Consistent marginals for the spin-½ XYZ J₁–J₂ chain

Each site n ∈ ℤ has a spin Sₙ of length ½ (ħ = 1), and

H = Σₙ [SˣₙSˣₙ₊₁ + 0.75 SʸₙSʸₙ₊₁ − 0.5 SᶻₙSᶻₙ₊₁ + 0.5 SˣₙSˣₙ₊₂ + 0.375 SʸₙSʸₙ₊₂ − 0.25 SᶻₙSᶻₙ₊₂].

Bound the ground-state energy per site, e, by requiring a cluster's density matrix to look translation invariant.

Gaps and percentages come from the printed, rounded numbers.

On S₁…S₄, sharing each term equally among its copies gives

K = (1/3) (Sˣ₁Sˣ₂ + Sˣ₂Sˣ₃ + Sˣ₃Sˣ₄) + (1/4) (Sʸ₁Sʸ₂ + Sʸ₂Sʸ₃ + Sʸ₃Sʸ₄ + Sˣ₁Sˣ₃ + Sˣ₂Sˣ₄) − (1/6) (Sᶻ₁Sᶻ₂ + Sᶻ₂Sᶻ₃ + Sᶻ₃Sᶻ₄) + (3/16) (Sʸ₁Sʸ₃ + Sʸ₂Sʸ₄) − (1/8) (Sᶻ₁Sᶻ₃ + Sᶻ₂Sᶻ₄),

whose translates add up to H. The sectors of K begin at −0.22974 for even parity of the number of steps down from all spins up and −0.226 for odd. So e ≥ −0.2298 (bounds are verified and rounded outwards). Averaged over translations, the true state has the same reduced density matrix (marginal) on S₁S₂S₃ and S₂S₃S₄, and minimizing ⟨K⟩ under that condition raises the bound to −0.1918. To see what matters, each row below requires one more operator to have the same mean on all its copies in the cluster. Each was picked for its gain and simplicity, from up to 13 tried at that step.

operator | copies' means in the previous optimal density matrix | e ≥ | part of the full gain so far
SˣₙSˣₙ₊₁ | −0.25, 0.22, −0.25 | −0.2013 | 75%
SʸₙSʸₙ₊₁ | −0.23, 0.23, −0.23 | −0.1918 | 100%

The multipliers of these conditions add terms that cancel between translates. Rounded, they give the certificate

K′ = 0.25 Sˣ₁Sˣ₂ + 0.5 Sˣ₂Sˣ₃ + 0.25 Sˣ₃Sˣ₄ + 0.1875 Sʸ₁Sʸ₂ + 0.375 Sʸ₂Sʸ₃ + 0.1875 Sʸ₃Sʸ₄ − 0.125 Sᶻ₁Sᶻ₂ − 0.25 Sᶻ₂Sᶻ₃ − 0.125 Sᶻ₃Sᶻ₄ + 0.25 Sˣ₁Sˣ₃ + 0.25 Sˣ₂Sˣ₄ + 0.1875 Sʸ₁Sʸ₃ + 0.1875 Sʸ₂Sʸ₄ − 0.125 Sᶻ₁Sᶻ₃ − 0.125 Sᶻ₂Sᶻ₄.

The sectors of K′ begin at (5 − 2√31)/32 ≈ −0.19174 for even parity and −0.171 for odd. So e ≥ −0.1918.

Matrix-product states of bond dimension χ give e ≤ −0.19023 (χ = 2), −0.19065 (χ = 4) and −0.19066 (χ = 8 to 32). The best product state found has −0.18750, so the correlation energy is about 0.00316. The table's three lower bounds impose no condition, equal means for the terms of H, and equal marginals. The gap from the third to −0.19066 is given relative to the correlation energy.

cluster | states | no condition | terms of H | marginals | gap | time
S₁S₂S₃ | 8 | −0.1918 | −0.1918 | −0.1918 | 36% | 0.03 s
S₁…S₄ | 16 | −0.2298 | −0.1918 | −0.1918 | 36% | 0.04 s
S₁…S₅ | 32 | −0.203 | −0.19109 | −0.19109 | 14% | 0.05 s
S₁…S₆ | 64 | −0.1998 | −0.19109 | −0.19109 | 14% | 0.08 s
S₁…S₇ | 128 | −0.1955 | −0.19090 | −0.19090 | 7.6% | 0.8 s

Hence −0.19090 ≤ e ≤ −0.19066. The lower bound comes from the marginals on S₁…S₇, by a separate certificate that is not printed. On S₁…S₇, operators outside H add nothing to the digits of −0.19090.

uncertified mean | optimum on 4 spins | on 7 | trial state
SˣₙSˣₙ₊₁ | −0.021 | −0.027 | −0.025
SʸₙSʸₙ₊₁ | 0.023 | 0.026 | 0.024
SᶻₙSᶻₙ₊₁ | 0.248 | 0.245 | 0.246
SˣₙSˣₙ₊₂ | −0.021 | −0.001 | −0.002
SʸₙSʸₙ₊₂ | 0.023 | −0.0004 | 0.002
SᶻₙSᶻₙ₊₂ | 0.248 | 0.242 | 0.243

The optimum has entropy under 0.01 bits on S₁…S₄ but 1.00 on S₁S₂S₃, a drop that no translation-invariant state can have. On S₁…S₇ the drop is 0.070 bits.

With coefficient g on O = SᶻₙSᶻₙ₊₂, equal marginals within S₁…S₆ and freshly optimized trial states with χ ≤ 16 give:

g | e ≥ | e ≤ | product state | gap | ⟨O⟩ at the optimum | in the trial state
−0.125 | −0.16777 | −0.16599 | −0.16518 | 220% | −0.071 | −0.021
−0.25 | −0.19109 | −0.19066 | −0.18750 | 14% | 0.243 | 0.243
−0.375 | −0.22167 | −0.22132 | −0.21875 | 14% | 0.246 | 0.247
−0.5 | −0.25249 | −0.25221 | −0.25000 | 13% | 0.247 | 0.248
−0.75 | −0.31444 | −0.31427 | −0.31250 | 9.6% | 0.248 | 0.249